E⊗e Jahn–Teller model with spin–orbit splitting: lowest level of a sector

A doublet (σz = ±1, σ₊ = σ₋† = |↑⟩⟨↓|) couples to the two circular components a and b of an untruncated vibration. In units of a's quantum,
H = a†a + b†b + 1.5σz + 0.2(aσ₊ + a†σ₋) + 0.2(b†σ₊ + bσ₋).
Enclose the lowest energy E among the states that H connects to |0,1,↓⟩ (no quanta in a, one in b).

Bounds, which may include a small safety margin, are rounded outwards (lower ones down, upper ones up). Gaps and misses come from the printed numbers.

aσ₊ annihilates |0,1,↓⟩, and b†σ₊ and a†σ₋ alternately generate |0,1,↓⟩, |0,2,↑⟩, |1,2,↓⟩, |1,3,↑⟩, |2,3,↓⟩, …. In this chain d(n) = ⟨n|H|n⟩ and β(n) = ⟨n−1|H|n⟩², counting sites from 0.
|j,j+1,↓⟩: d(2j) = j + (j+1) − 1.5 = 2j − 0.5, β(2j) = 0.04j.
|j,j+2,↑⟩: d(2j+1) = j + (j+2) + 1.5 = 2j + 3.5, β(2j+1) = 0.04(j+2).
Thus d = −0.5, 3.5, 1.5, 5.5, 3.5, 7.5, 5.5, 9.5, … and β = 0, 0.08, 0.04, 0.12, 0.08, 0.16, 0.12, 0.2, ….

For any weight q > 0, a link can lower the energy by at most qψ(n)² + (β/q)ψ(n−1)², by a completed square. So H ≥ diag R, with R(n) = d(n) − q(n) − β(n+1)/q(n+1) and q(0) = 0. The weights q(2j) = 2j and q(2j+1) = 2(j+2) give
R(2j) = 2j − 0.5 − 2j − 0.02 = −0.52,
R(2j+1) = 2j + 3.5 − 2(j+2) − 0.02 = −0.52.
So R = −0.52, −0.52, −0.52, −0.52, −0.52, … and E ≥ R(0) = −0.52.

Now keep sites 0 to 3 exact. For the tail, q(2j) = 1.6j and q(2j+1) = 1.6(j+2) give
R(2j) = 2j − 0.5 − 1.6j − 0.025 = 0.4j − 0.525,
R(2j+1) = 2j + 3.5 − 1.6(j+2) − 0.025 = 0.4j + 0.275.
Beyond site 3, R(n) ≥ R(4) = 0.275 ≥ x = −0.5201, so there the pivots of H − x, eliminated inwards by p(n) = d(n) − x − β(n+1)/p(n+1), are at least q(n). From q(4) = 3.2, rounding down:
p(3): 6.0201 − 0.08/3.2 → 5.9951
p(2): 2.0201 − 0.12/5.9951 → 2
p(1): 4.0201 − 0.04/2 → 4.0001
p(0): 0.0201 − 0.08/4.0001 → 0.0001
All are positive, so E ≥ −0.5201. The state ψ = (100, −7, 1) has Σψ² = 10050 and Σdψ² = −5000 + 171.5 + 1.5 = −4827, and the links subtract 2(700√0.08 + 7√0.04) ≥ 398.7, so ⟨H⟩ ≤ (−4827 − 398.7)/10050 ≤ −0.5199.

The coupling lowers the level by S = d(0) − E ≈ 0.0200. Each row is a separate certificate, whose pivots keep more digits than the worked ones.
last site kept | lower (pivots) | upper (chain cut there) | gap/S | time
1 | −0.52003 | −0.51990 | 0.0065 | 3 ms
2 | −0.5200003 | −0.5199990 | 6.5e-5 | 3 ms
3 | −0.5200000009 | −0.5199999966 | 2.2e-7 | 3 ms

The first bound, −0.52, already lies in the last enclosure, so the pivots gained nothing. Uncertified, ⟨a†a⟩ ≈ 4.99e-5, ⟨b†b⟩ ≈ 1.01 and ⟨σz⟩ ≈ −0.990.

Second-order perturbation theory about site 0 gives −0.5 − 0.08/4 ≈ −0.52000000, which lies inside the enclosure. Fourth order adds (0.08/4²)(0.08/4 − 0.04/2) ≈ 0, and the sum, −0.52000000, lies inside the enclosure.

With the couplings scaled by λ, new round weights, and the miss and S taken from each row's upper bound:
λ | bound from the least R | E | its miss/S
0.25 | −0.50125 | [−0.50125, −0.50124] | none seen
0.5 | −0.50500 | [−0.50500, −0.50499] | none seen
1.5 | −0.5450 | [−0.5450, −0.5449] | none seen
2 | −0.5800 | [−0.5800, −0.5799] | none seen
3 | −0.680 | [−0.680, −0.679] | none seen